A Delsarte–Yudin test of a cyclic code of length 40 and dimension 6 over GF(3) as a ground state of 1/r⁶ on S⁷⁹

N = 729 classical particles lie on the unit sphere in ℝ⁸⁰, and r is the chord between two. The energy E sums 1/r⁶ over all 265356 pairs, and E₀ is its minimum. The candidate is the sequences of length 40 over GF(3) that obey the linear recurrence with characteristic polynomial z⁶ + z⁴ + z³ + 2z² + 2, with each symbol replaced by a vertex of an equilateral triangle centred at 0 and the whole vector normalized.

Bounds are rounded outwards (lower ones down, upper ones up). Unlike other decimals, differences from a bound (also as percentages) use its printed value.

Words that differ in w places have the inner product 1 − (3/80)w. The code is linear, and listing it gives each word's partners as 300 at w = 24, 240 at w = 27, 168 at w = 30, 20 at w = 36.

With t = x·y = 1 − r²/2, a pair has f(t) = 1/(2 − 2t)³. The zonal polynomials of S⁷⁹ are P₁ = t, P₂ = (80t² − 1)/79, P₃ = (82t³ − 3t)/79, P₄ = (2296t⁴ − 164t² + 1)/2133, … Decimals are calculated from unrounded values, and then rounded.
t | partners n | f | P₂ | P₃ | P₄
−7/20 | 20 | 1000/19683 | 44/395 | −9863/316000 | 11381/1580000
−1/8 | 168 | 64/729 | 1/316 | 55/20224 | −19/40448
−1/80 | 240 | 64000/531441 | −1/80 | 121/256000 | 2339/5120000
1/10 | 300 | 125/729 | −1/395 | −109/39500 | −19/98750
So E/N = ½ Σ n f = 8512618/177147. The candidate's structure factors S_k = 1 + Σ n P_k are S₁ = 0, S₂ = 0, S₃ = 29889/252800, S₄ = 1.1171, so it's a 2-design. Any configuration's S_k are sums of squares, and for h = Σ c_k P_k,
2E/N = 729c₀ − h(1) + Σ n (f − h) + Σ_(k≥1) c_k S_k.
A bound needs h ≤ f and c₁, c₂, … ≥ 0.

Interpolating f at its own −7/20, −7/20, −1/8, −1/8, −1/80, −1/80, 1/10, 1/10 gives Newton coefficients 1000/19683, 20000/177147, 121600/531441, 0.36039, 0.580443, 0.846573, 1.35477, 2.04602, and h = 0.135322 + 0.426883 P₁ + 0.892828 P₂ + 1.52939 P₃ + 2.24853 P₄ + 2.77694 P₅ + 2.62758 P₆ + 1.59542 P₇. It proves E₀/N ≥ 43.208, and misses the candidate by (c₃S₃ + c₄S₄ + c₅S₅ + c₆S₆ + c₇S₇)/2 ≈ 4.85.

In an ideal 3-design, the 728 partners would have Σt = −1, Σt² = 649/80, Σt³ = −1. Gauss quadrature puts them at the roots of 51840t² + 6320t − 569, that is at −0.1822, 0.0603, with weights 185.07, 542.93. Let h touch f nearby. The divided differences of f at −2/11, −2/11, 1/15, 1/15 are
order 0: 1331/17576, 1331/17576, 3375/21952, 3375/21952
order 1: 43923/228488, 0.313968, 151875/307328
order 2: 0.489908, 0.725239
order 3: 0.947066
Newton's products expand as
t + 2/11 = 2/11 + P₁
(t + 2/11)² = 441/9680 + (4/11) P₁ + (79/80) P₂
(t + 2/11)²(t − 1/15) = 73/48400 + (6757/148830) P₁ + (3871/13200) P₂ + (79/82) P₃
So h = 0.134427 + 0.413379 P₁ + 0.761518 P₂ + 0.912417 P₃. The slack f − h = (27225/8777595008)(t + 2/11)²(t − 1/15)²(465503 − 737722t + 305343t²)/(1 − t)³ is nonnegative on [−1, 1). Hence E₀/N ≥ (729c₀ − h(1))/2 ≈ (729 × 0.134427 − 2.22174)/2, and
47.887 ≤ E₀/N ≤ 48.054.

These bounds differ by 0.167, which is 14% of the 1.21 saved over random positions. Of the slack, 28.4% comes from t = −7/20, 7.3% from t = −1/8, 18.4% from t = −1/80, 13.4% from t = 1/10 and 32.5% from S₃.

Lower degrees give 45.3 (degree 1, contacts at −0.001) and 46.4 (degree 2, contacts at −1, 0.01).